Weighted clusters for the spin-3/2 Heisenberg model on the line graph of the NbO net, J = (0.5, 1)

Spins 3/2 sit on the infinite line graph of the NbO net (a site on each of its bonds, with two sites joined if those bonds meet). Its 3D cell has six sites (A1 to A6), and A4(−1,−1,−1) is A4 shifted by (−1,−1,−1) cells. Each cell's 18 bonds form two symmetry classes:
class 1, J₁ = 0.5: A1–A2, A1–A3, A1–A4, A1–A5, A2–A4(−1,−1,−1), A2–A5(0,−1,0), A2–A6(−1,−1,0), A3–A4(−1,0,0), A3–A5(0,0,1), A3–A6(−1,−1,0), A4–A6, A5–A6 (making a connected net)
class 2, J₂ = 1: A1–A6, A1–A6(−1,−1,0), A2–A3, A2–A3(0,−1,−1), A4–A5, A4–A5(1,0,1) (making chains)
H = Σ J Sᵢ·Sⱼ counts each bond once, with ħ = 1. Bound the ground-state energy per site, e.

Bounds are rounded outwards (lower ones down, upper ones up), and a tiny safety margin can shift even round values. Gaps and percentages come from the printed numbers.

Let c₁, c₂ be the means of ⟨S·S⟩ over each class. Then e = c₁ + c₂. Adding angular momenta shows 2c₂ ≥ −6 on a two-arm star (A1, A6, A6(−1,−1,0)) and 4c₁ + 2c₂ ≥ −15/2 on a tetrahedron (A1, A4, A5, A6). Multiplying by 0.25 and 0.25 and summing gives e ≥ −3.3750.

Any state bounds e from above. These repeat a unit along the given cell vectors, perhaps with commuting or disjoint gates on top, so that interval arithmetic can evaluate them on the infinite lattice.
optimized unit | repeated by | e ≤
six unentangled spins | (1,0,0) (0,1,0) (0,0,1) | −2.25 + 10⁻⁶
six spins with 18 commuting gates exp(−iθSᶻSᶻ), one a bond, in local axes | (1,0,0) (0,1,0) (0,0,1) | −2.6764
three 8-site clusters | (1,2,2) (1,2,0) (1,0,0) | −2.6348
three 8-site clusters joined by seven 2-site gates | (1,1,2) (1,−1,0) (0,1,−1) | −2.7903

For Anderson's cluster bound, spread one cell's total couplings, 6 for c₁ and 6 for c₂, over the matching terms in a cluster, to make an operator W. Averaged over its symmetry copies, ⟨W⟩ = 6e in the ground state, so e ≥ λ/6 for its lowest eigenvalue λ. The weights can be tuned, and other terms added with weights that cancel over equivalent places, since neither changes that average. These are five of 25 clusters tried with tuned weights, each the best trade-off of bound and simplicity in its size range, except IV, picked as a weaker contrast:
I, a tetrahedron: A1, A4, A5, A6
II, a triangle with two of its ten neighbours: A1, A5, A6, A4, A4(−1,0,−1)
III, a class-1 bond with four of its eight neighbours: A1, A2, A3, A6(−1,−1,0), A6, A3(0,−1,−1)
IV, a class-2 bond with four of its eight neighbours: A1, A6, A2, A3, A2(1,1,0), A3(1,1,0)
V, a tetrahedron with four of its twelve neighbours: A1, A4, A5, A6, A1(1,1,0), A4(−1,0,−1), A5(1,0,1), A6(−1,−1,0)

The table has certified lower bounds on e, with the number of free weights in brackets. The gap is from a row's best bound to the best trial state's energy, relative to that energy's magnitude, 2.7903.
cluster | sites | bonds by class | equal weights | tuned weights | added pair terms | added four-site terms | gap | seconds
I | 4 | 4+2 | −3.7501 | none free | none free | none free | 34% | <0.1
II | 5 | 4+3 | −3.2501 | −3.0929 (3) | −3.0858 (6) | none free | 11% | 0.2
III | 6 | 4+4 | −3.2328 | −3.0760 (3) | −3.0665 (8) | −3.0656 (14) | 9.9% | 0.7
IV | 6 | 4+3 | −3.9476 | −3.9342 (1) | −3.8176 (2) | none free | 37% | 0.4
V | 8 | 4+6 | −3.8380 | −3.0627 (1) | −3.0627 (2) | not run | 9.8% | 9
On V, tuned weights close 74% of the gap from −3.8380 and added pair terms none. The 5 sites of II beat the 6 of IV by 0.7318.

Number the sites of III from 1 to 6. Each row's terms share its weight evenly.
for | terms | equal weight | mean in a ground state of that W | tuned weight
c₁ | 1–2 | 1.5 | −2.559 | 1.63
c₁ | 1–3, 2–4 | 3 | 0.000 | 3.023
c₁ | 3–4 | 1.5 | −3.750 | 1.347
c₂ | 1–4, 2–3 | 3 | 0.000 | 3.58
c₂ | 1–5, 2–6 | 3 | −3.311 | 2.42
Equal weights let c₁ be −3.750 on 3–4 but 0.000 on the equivalent 1–3. Tuning gives these two terms the weights 1.3 and 1.5, and both means become −0.192 in a mixture of the tuned W's lowest states. For total Sᶻ = 0, 1, 2, 3, 4, W's lowest levels are −18.4565, −18.4555, −18.4555, −18.4555, −15.5731, and no other sector goes below the least of them. With these rounded weights, interval Cholesky factorization proves W ≥ −18.4565, so e ≥ −3.0761. The table's −3.0760 comes from a separate certificate, with the weights tuned to seven decimals.

That optimum still tells apart operators that the lattice makes equivalent. Added terms equalize the set below, the best of up to four tried, using two of the five further free weights.
added terms | mean beforehand | weight
(S·S)² on 1–2 | 5.504 | −0.038
(S·S)² on 1–3, 2–4 | 5.812 | −0.008
(S·S)² on 3–4 | 7.008 | 0.046
The five earlier weights are now 1.707, 2.997, 1.296, 3.553, 2.447. With this rounding, W ≥ −18.4004, so e ≥ −3.0668, a gain of 0.0093. The table's −3.0665 comes from a separate certificate, with all eight free weights tuned to seven decimals.

The best lower bound is the table's entry for V with tuned weights, whose certificate isn't printed. So −3.0627 ≤ e ≤ −2.7903, which is 0.5403 to 0.8127 below the unentangled state's −2.25.
uncertified mean | optimum of cluster V | best trial state | difference × coefficient in e
c₁ | −0.1598 | −0.0186 | 0.1412
c₂ | −2.9028 | −2.7718 | 0.1310
The last column adds up to 0.2722, which differs from cluster V's gap of 0.2724 owing to rounding.

Retuning cluster III, without added terms, at other values of J₁ gives these bounds, beside its uncertified means:
J₁ | e ≥ | c₁ | c₂
−0.1 | −3.0021 | 0.02 | −3.00
0.1 | −3.0023 | −0.02 | −3.00
0.3 | −3.0230 | −0.08 | −2.97
0.7 | −3.1910 | −0.41 | −2.61
0.9 | −3.4570 | −1.07 | −1.53
1.3 | −5.2183 | −2.68 | 1.76
Used as a trial state at another J₁, the original ground state has energy e + (2c₁)(J₁ − 0.5), which can't be below that row's bound. Since e ≤ −2.7903, J₁ = 0.9 gives c₁ ≥ (−3.4570 + 2.7903)/0.8 ≥ −0.834 and J₁ = −0.1 gives c₁ ≤ (−3.0021 + 2.7903)/(−1.2) ≤ 0.177.